Exactly solvable pieces for the spin-1 Heisenberg model on the boracite net

Spins 1 sit on the infinite boracite net (four- and three-coordinated sites). Its 3D cell has seven sites (A1 to A3, B1 to B4), and B4(1,0,0) is B4 shifted by (1,0,0) cells. Each cell's twelve bonds are equivalent, with J = 1: A1–B1, A1–B2, A1–B3, A1–B4(1,0,0), A2–B1, A2–B2(−1,−1,0), A2–B3(0,−1,0), A2–B4, A3–B1(0,0,1), A3–B2(−1,0,1), A3–B3, A3–B4.
H = Σ J Sᵢ·Sⱼ counts each bond once, with ħ = 1. Bound the ground-state energy per site, e.

Decimal bounds are rounded outwards (lower ones down, upper ones up). Gaps and percentages come from the printed numbers.

Let c be the mean of ⟨S·S⟩ over the bonds. There are 12/7 bonds per site, so e = (12/7)c. An operator inequality on a small piece, averaged over its symmetry copies, constrains c in any state. Minimizing e under such constraints gives a lower bound. A piece's sites are numbered as listed, and a sum of spins shares its letter with its quantum number.

Single bonds allow −2 ≤ c ≤ 1, so e ≥ −24/7, with the optimum c = −2.

Stars.
(a) On the four-arm star {A1, B1, B2, B3, B4(1,0,0)}, K = S₂+S₃+S₄+S₅ and T = S₁+K give S₁·K = (1/2)T(T+1) − (1/2)K(K+1) − 1, with minimum −5 at (K, T) = (4, 3) (next −4 at (3, 2), then −3 at (2, 1)). Its four bonds give 4c ≥ −5, which the last optimum's −8 violates.
By (a), e = (3/7)(4c) ≥ −15/7, now at c = −5/4.

Trial states give upper bounds.
Put B1, B2, B3 and B4 down and A1, A2 and A3 up in every cell. Then 12 of 12 bonds are antiparallel, so c = −1 and e ≤ −12/7 < −1.7142.
On each antiparallel bond, with i up and j down, now apply exp(−2iθ SˣᵢSʸⱼ), and write s = sin θ, u = cos θ. These gates commute, and a partner of spin S shortens a site's mean spin by u^(2S). Summing 2S over a site's partners gives m = 8 (A1, A2, A3) and 6 (B1, B2, B3, B4). With g = uᵐ⁻¹, a gated bond's ⟨S·S⟩ is multiplied by gᵢgⱼ + s(gᵢ + gⱼ):
  c = −u¹² − su⁵ − su⁷
At s = 0.15, c ≈ −1.1526 and e ≤ −1.9758.

Each row keeps the pieces above it, except in the last column. Gaps run from the exact fractions above to the −1.9758 of the gated state, relative to its magnitude.
pieces added | inequalities kept for these pieces (the strongest for each left side) | e ≥ | gap | e ≥ from these and single bonds
single bonds | 2 | −3.4286 | 74% | −3.4286
stars | 1 | −2.1429 | 8.5% | −2.1429

So −2.1429 ≤ e ≤ −1.9758.